Temple and Schur bounds for V₄ as a square

All 4 sites are V⁴⁺ (s = 1/2). H = Σ J Sᵢ·Sⱼ over 4 bonds (model values, cm⁻¹):
J = 25 on 1–4
J = 24 on 2–3
J = 20 on 1–2, 3–4
Bound E(S), the lowest energy of total spin S, and find the ground state's spin.

Bounds are rounded outwards (lower ones down, upper ones up), and the squared elements w and the terms of Schur's sum are rounded up. Errors and differences come from the printed numbers.

With S(…) summing spins, H is H₀ = 20 S(1,3)·S(2,4) plus V = 5 S₁·S₄ + 4 S₂·S₃. If S(1,3) and S(2,4) have spins a and b, H₀ has Kambe's levels ε = −10 a(a+1) − 10 b(b+1) + 10 S(S+1). Piece by piece,
  5 S₁·S₄ ≥ −5×(1/2)×(1/2 + 1) = −3.75
  4 S₂·S₃ ≥ −4×(1/2)×(1/2 + 1) = −3
So V ≥ −3.75 − 3 = −6.75.

By Weyl, a sector's nth level is at least its nth ε − 6.75; ρ is this bound for n = 2. Its first Kambe state has ⟨H⟩ = η ≥ E, where each bond of V adds J × projection factors × the dot product of the groups it joins. V's squared elements w to other states follow from 6j symbols, and only nonzero ones are listed. Temple gives E ≥ η − Σw/(ρ − η) if η < ρ. The Schur complement gives E ≥ L if L < ρ and Σ w/(ε − 6.75 − L) ≤ η − L.

S = 1, 3 multiplets: (a, b) = (1, 1) at ε = −20, (0, 1) at 0, (1, 0) at 0.
  η = −20 + 5×(1/2)×(1/2)×(−1) + 4×(1/2)×(1/2)×(−1) = −22.25, and ρ = −6.75.
  To (0, 1) at 0: w = (5 − 4)²×1/8 = 0.125
  To (1, 0) at 0: w = (5 − 4)²×1/8 = 0.125
  Temple: E ≥ −22.25 − 0.25/15.5 ≥ −22.2662.
  Schur: L = −22.2662 works, as 0.125/15.5162 + 0.125/15.5162 ≤ 0.0080561 + 0.0080561 = 0.0161122 ≤ 0.0162.

S = 0, 2 multiplets: (a, b) = (1, 1) at ε = −40, (0, 0) at 0.
  η = −40 + 5×(1/2)×(1/2)×(−2) + 4×(1/2)×(1/2)×(−2) = −44.5, and ρ = −6.75.
  To (0, 0) at 0: w = (5 + 4)²×3/16 < 15.19
  Temple: E ≥ −44.5 − 15.19/37.75 ≥ −44.9024.
  Schur: L = −44.8982 works, as 15.19/38.1482 ≤ 0.39819 ≤ 0.3982.

Diagonalization certifies −22.2624922 ≤ E(1) ≤ −22.2624921. Errors from that upper end, relative to η − E ≈ −22.25 + 22.2624921 = 0.0124921, with Schur and Ritz keeping the lowest Kambe states exactly:
  Weyl: ≥ −26.75 (35923%)
  Temple: ≥ −22.2662 (30%)
  1 state: ≥ −22.2662 (30%), ≤ −22.25 (100%)
With the true second level, about −2.23751, in place of ρ, Temple's formula would give −22.25 − 0.25/20.01249 ≈ −22.2624922, an error of <0.01%.

For other spins Weyl gives E(2) ≥ 13.25 from (1, 1). So S = 0 is lowest, by between −22.2624922 + 44.5 = 22.2375078 and −22.2624921 + 44.8982 = 22.6357079 cm⁻¹.